A particle in a polyiamond of 37 triangles

·· ·· ·· ·· ·· ▲A ·· ▲B ·· ·· ·· ··
·· ·· ·· ·· ▲C ▼D ▲E ▼F ▲G ·· ·· ··
▼H ▲I ·· ▲J ·· ▲K ▼L ▲M ▼N ▲O ·· ··
▲P ▼Q ▲R ▼S ▲T ▼U ▲V ▼W ▲X ▼Y ▲Z ▼a
·· ·· ·· ▲b ▼c ▲d ▼e ▲f ▼g ·· ▼h ▲i
·· ·· ·· ▼j ·· ▼k ·· ·· ·· ·· ·· ··

These equilateral triangles of side 1 are joined along their common edges. Bound the lowest eigenvalue λ₁ of the continuum −∇² with hard walls. Is the uncorrected Crouzeix–Raviart level a lower bound?

Bounds are rounded outwards (lower ones down, upper ones up), and the tabulated levels μ are rounded down. Gaps and percentages come from the printed numbers.

The area is 37√3/4, so Faber–Krahn gives λ₁ ≥ 1.134. Along the three lattice directions, chord lengths ℓ are at most (6, 4, 4) in W; (6, 5, 3) in T, U and Y; (5, 5, 3) in F. Each chord costs at least π²/ℓ², |∇ψ|² is 2/3 of the three squared derivatives' sum, and no triangle, listed or not, has a smaller Σ1/ℓ² than the first, so λ₁ ≥ (2π²/3)(1/36 + 1/16 + 1/16) ≥ 1.005.

Crouzeix–Raviart functions are linear on each triangle and match only at edge midpoints. Their lowest level μ obeys μu = 16u − 4s, where s sums u over the other edges of an edge's two triangles. By Collatz–Wielandt, the largest s/u for any positive u on the 41 inner edges bounds μ from below:

edge | u | s | s/u ≤
AD | 15 | 15 + 37 = 52 | 3.467
BF | 20 | 41 + 29 = 70 | 3.500
CD | 15 | 15 + 37 = 52 | 3.467
DE | 37 | 15 + 15 + 41 + 60 = 131 | 3.541
EF | 41 | 20 + 37 + 60 + 29 = 146 | 3.561
EL | 60 | 37 + 41 + 56 + 79 = 213 | 3.550
FG | 29 | 20 + 41 + 41 = 102 | 3.518
GN | 41 | 29 + 72 + 43 = 144 | 3.513
HI | 2 | 5 | 2.500
IQ | 5 | 2 + 4 + 9 = 15 | 3.000
JS | 20 | 22 + 48 = 70 | 3.500
KL | 56 | 60 + 60 + 79 = 199 | 3.554
KU | 60 | 56 + 71 + 87 = 214 | 3.567
LM | 79 | 60 + 56 + 72 + 93 = 281 | 3.557
MN | 72 | 41 + 79 + 93 + 43 = 256 | 3.556
MW | 93 | 79 + 72 + 97 + 83 = 331 | 3.560
NO | 43 | 41 + 72 + 39 = 152 | 3.535
OY | 39 | 43 + 58 + 36 = 137 | 3.513
PQ | 4 | 5 + 9 = 14 | 3.500
QR | 9 | 5 + 4 + 22 = 31 | 3.445
RS | 22 | 20 + 9 + 48 = 77 | 3.500
ST | 48 | 20 + 22 + 71 + 58 = 171 | 3.563
TU | 71 | 60 + 48 + 58 + 87 = 253 | 3.564
Tc | 58 | 48 + 71 + 34 + 52 = 205 | 3.535
UV | 87 | 60 + 71 + 97 + 82 = 310 | 3.564
VW | 97 | 93 + 87 + 82 + 83 = 345 | 3.557
Ve | 82 | 87 + 97 + 60 + 48 = 292 | 3.561
WX | 83 | 93 + 97 + 58 + 48 = 296 | 3.567
XY | 58 | 39 + 83 + 48 + 36 = 206 | 3.552
Xg | 48 | 83 + 58 + 27 = 168 | 3.500
YZ | 36 | 39 + 58 + 15 + 16 = 128 | 3.556
Za | 15 | 36 + 16 = 52 | 3.467
Zh | 16 | 36 + 15 + 5 = 56 | 3.500
bc | 34 | 58 + 10 + 52 = 120 | 3.530
bj | 10 | 34 | 3.400
cd | 52 | 58 + 34 + 60 + 32 = 184 | 3.539
de | 60 | 82 + 52 + 32 + 48 = 214 | 3.567
dk | 32 | 52 + 60 = 112 | 3.500
ef | 48 | 82 + 60 + 27 = 169 | 3.521
fg | 27 | 48 + 48 = 96 | 3.556
hi | 5 | 16 | 3.200

So μ ≥ 16 − 4×107/30 = 26/15, from KU and de. Liu's bound 1/λ₁ ≤ 1/μ + (0.1893h)² allows for what such functions miss on triangles of side h. With h = 1 it gives λ₁ ≥ 1.631. From above, take a continuous piecewise linear ψ with these values on the lattice with h = 1/2, where dots lie on the wall:

                         ·       ·
                       ·   ·   ·   ·
                     ·   1   ·   2   ·
                   ·   1   3   6   5   ·
 ·   ·   ·       ·   ·   ·   9  12   8   ·
   ·   0   ·   ·   ·   ·  11  17  16   9   ·
     ·   0   ·   1   ·  11  18  20  15   7   ·   ·   ·
   ·   0   0   1   4  10  17  20  17  10   4   1   ·
 ·   ·   ·   ·   ·   7  13  16  15  10   ·   1   ·
               ·   3   7   9   9   7   ·   ·   0   ·
             ·   1   ·   3   ·   ·   ·       ·   ·   ·
               ·   ·   ·   ·
                 ·       ·

With Σψ² = 4523 and Σψψ′ = 11705 over neighbouring pairs, λ₁ ≤ 32(13569 − 11705)/(13569 + 11705) ≤ 2.361. On finer meshes, the same two methods give:

h | edges | μ | lower | upper | gap/upper | time
1/2 | 193 | 2.0158 | 1.980 | 2.350 | 16% | 20 ms
1/4 | 830 | 2.100 | 2.090 | 2.227 | 6.2% | 40 ms
1/8 | 3436 | 2.1343 | 2.1317 | 2.1840 | 2.4% | 0.1 s
1/16 | 13976 | 2.14795 | 2.1473 | 2.1682 | 0.96% | 1.1 s (also bounding λ₂ to λ₅)

Given λ₂ ≥ 4.2 from the last mesh, Lehmann–Goerisch with 4381 quartic functions narrows this to 2.157635 ≤ λ₁ ≤ 2.157733.

At h = 1, μ ≈ 1.797. With λ₁ ≈ 2.1577, and from h = 1 to 1/16, μ/λ₁ − 1 is −17%, −6.6%, −2.7%, −1.1% and −0.45%. So μ isn't seen to exceed λ₁ on these meshes, though only Liu's term guarantees a bound. That term accounts for 20% of the slack at h = 1/2 and 6.3% at 1/16.